Order of two Bloch levels at X in an orthorhombic lattice with space group Pbcm

A particle in the infinite continuum has H = −∇² + V, with

V = 0.4 C₁ − 0.2 C₂ − 0.2 C₃
C₁ = cos x
C₂ = sin x sin y
C₃ = sin 2y sin z

The coordinates are the phases bᵢ·r of the cell's reciprocal basis, so ∇² = ∂x² + 1.5∂y² + 2∂z², with energies in units of ħ²b₁²/2m. Reciprocal vectors G = (h, j, l) have integer entries, and |G|² = h² + 1.5j² + 2l².

At Bloch vector k = (1/2, 0, 0), sector A is even under (x, y, z) → (−x, y + π, z), (x, −y + π, z + π) and (x, y, −z + π). Sector B is even under (x, y, −z + π), and odd under (−x, y + π, z) and (−x, −y, z + π). Bound their lowest levels, E_A and E_B, and Δ = E_B − E_A.

Bounds are rounded outwards (lower ones down, upper ones up). Percentages, and bounds on Δ for this V, come from the printed numbers.

Term by term V ≥ −(0.4×1 + 0.2×1 + 0.2×1) = −0.8, and subdividing the cell proves V ≥ v = −0.626.

Sector A has symmetrized waves of kinetic energy 0.25, 1.75, 2.25, …, of which eight are needed.

function | kinetic energy t | mean square
f₁ = cos(x/2) | 0.25 | 1/2
f₂ = sin(x/2) sin y | 1.75 | 1/4
f₃ = cos(3x/2) | 2.25 | 1/2
f₄ = sin(3x/2) sin y | 3.75 | 1/4
f₅ = cos(5x/2) | 6.25 | 1/2
f₆ = sin(5x/2) sin y | 7.75 | 1/4
f₇ = cos(x/2) sin 2y sin z | 8.25 | 1/8
f₈ = cos(3x/2) sin 2y sin z | 10.25 | 1/8

C₁f₁ = (1/2) f₁ + (1/2) f₃
C₂f₁ = (1/2) f₂ + (1/2) f₄
C₃f₁ = f₇
Vf₁ = 0.2 f₁ − 0.1 f₂ + 0.2 f₃ − 0.1 f₄ − 0.2 f₇
C₁f₃ = (1/2) f₁ + (1/2) f₅
C₂f₃ = −(1/2) f₂ + (1/2) f₆
C₃f₃ = f₈
Vf₃ = 0.2 f₁ + 0.1 f₂ + 0.2 f₅ − 0.1 f₆ − 0.2 f₈

So f₁ has energy θ = 0.25 + 0.2 = 0.45, and squared couplings (after normalization) w₂ = 0.1²/2 = 0.005, w₃ = 0.2² = 0.04, w₄ = 0.1²/2 = 0.005 and w₇ = 0.2²/4 = 0.01. Orthogonal to f₁ and f₃, H ≥ t + v ≥ 1.75 − 0.626 = 1.124. So E = 0.4161 is a lower bound if the Schur complement of H − E on f₁ and f₃ is nonnegative. Each other function lowers that by at most the product of its couplings over t + v − E, which leaves 1/2 × [[a, b], [b, c]], with
a = 0.0339 − 0.005/0.7079 − 0.005/2.7079 − 0.01/7.2079 ≥ 0.0236
c = 1.8339 − 0.005/0.7079 − 0.04/5.2079 − 0.005/6.7079 − 0.01/9.2079 ≥ 1.81732
|b| = |0.2 + 0.005/0.7079| ≤ 0.20707
As a > 0 and ac ≥ b², E_A ≥ 0.4161. From above, f₁ + u f₃ has energy (0.45 + 0.4 u + 2.25 u²)/(1 + u²), and u = −0.11 gives E_A ≤ 0.4281.

Sector B starts at t = 0.25, 1.75, 2.25, …, of which eight are needed.

function | t | mean square
g₁ = sin(x/2) | 0.25 | 1/2
g₂ = cos(x/2) sin y | 1.75 | 1/4
g₃ = sin(3x/2) | 2.25 | 1/2
g₄ = cos(3x/2) sin y | 3.75 | 1/4
g₅ = sin(5x/2) | 6.25 | 1/2
g₆ = cos(5x/2) sin y | 7.75 | 1/4
g₇ = sin(x/2) sin 2y sin z | 8.25 | 1/8
g₈ = sin(3x/2) sin 2y sin z | 10.25 | 1/8

C₁g₁ = −(1/2) g₁ + (1/2) g₃
C₂g₁ = (1/2) g₂ − (1/2) g₄
C₃g₁ = g₇
Vg₁ = −0.2 g₁ − 0.1 g₂ + 0.2 g₃ + 0.1 g₄ − 0.2 g₇
C₁g₃ = (1/2) g₁ + (1/2) g₅
C₂g₃ = (1/2) g₂ − (1/2) g₆
C₃g₃ = g₈
Vg₃ = 0.2 g₁ − 0.1 g₂ + 0.2 g₅ + 0.1 g₆ − 0.2 g₈

Here θ = 0.25 − 0.2 = 0.05, and w₂ = 0.1²/2 = 0.005, w₃ = 0.2² = 0.04, w₄ = 0.1²/2 = 0.005 and w₇ = 0.2²/4 = 0.01. Keeping g₁ and g₃, with E = 0.0252 below 1.75 − 0.626:
a = 0.0248 − 0.005/1.0988 − 0.005/3.0988 − 0.01/7.5988 ≥ 0.01732
c = 2.2248 − 0.005/1.0988 − 0.04/5.5988 − 0.005/7.0988 − 0.01/9.5988 ≥ 2.21135
|b| = |0.2 − 0.005/1.0988| ≤ 0.19545
As a > 0 and ac ≥ b², E_B ≥ 0.0252. From above, g₁ + u g₃ has energy (0.05 + 0.4 u + 2.25 u²)/(1 + u²), and u = −0.09 gives E_B ≤ 0.0320.

So far −0.4029 ≤ Δ ≤ −0.3841, which already puts B lower. Now let P project on a sector's n functions of least kinetic energy, listed above or not. Ritz's upper bound ignores the rest. Schur's lower bound keeps the couplings to them, but lowers V to −0.626 among them. Aronszajn's lowers W = V + 0.626 ≥ 0 to WP(PWP)⁻¹PW, and also bounds the second level, which Temple's inequality needs.

sector | n | Ritz (upper) | Schur | Aronszajn | Temple | (upper − best lower)/splitting | time
A | 1 | 0.450 | 0.406 | 0.408 | 0.362 | 11% | 4 ms
A | 3 | 0.4227 | 0.4199 | 0.4199 | 0.4101 | 0.71% | 5 ms
A | 8 | 0.4216 | 0.4201 | 0.4201 | 0.4124 | 0.38% | 6 ms
A | 19 | 0.4203256 | 0.4203233 | 0.4203233 | 0.4202947 | 0.00058% | 5 ms
B | 1 | 0.050 | 0.017 | 0.019 | −0.006 | 7.9% | 5 ms
B | 3 | 0.0299 | 0.0265 | 0.0265 | 0.0211 | 0.86% | 5 ms
B | 8 | 0.0282 | 0.0268 | 0.0268 | 0.0227 | 0.36% | 5 ms
B | 19 | 0.02691138 | 0.02691041 | 0.02691041 | 0.02690314 | 0.00025% | 7 ms

Hence −0.39341519 ≤ Δ ≤ −0.39341192, and B is lower. Among all the levels at this k (uncertified), E_A is band 2 and E_B is band 1.

First-order perturbation theory gives Δ = −0.4. Second order gives 0.45 − 0.005/1.5 − 0.04/2 − 0.005/3.5 − 0.01/8 ≈ 0.4240 for A, which is provably too high, by about 0.93% of |Δ|. For B it gives 0.05 − 0.005/1.5 − 0.04/2 − 0.005/3.5 − 0.01/8 ≈ 0.0240, which is provably too low, by about 0.74% of |Δ|.

By Hellmann–Feynman, ⟨C⟩ is a level's slope in that term's amplitude. The means in the converged states are uncertified, and the last column is proved.

term | mean in f₁ | in state A | in g₁ | in state B | Δ without the term
C₁ | 1/2 | 0.38 | −1/2 | −0.58 | [−0.000001, 0.000001]
C₂ | 0 | 0.06 | 0 | 0.04 | [−0.397, −0.396]
C₃ | 0 | 0.01 | 0 | 0.01 | [−0.394, −0.393]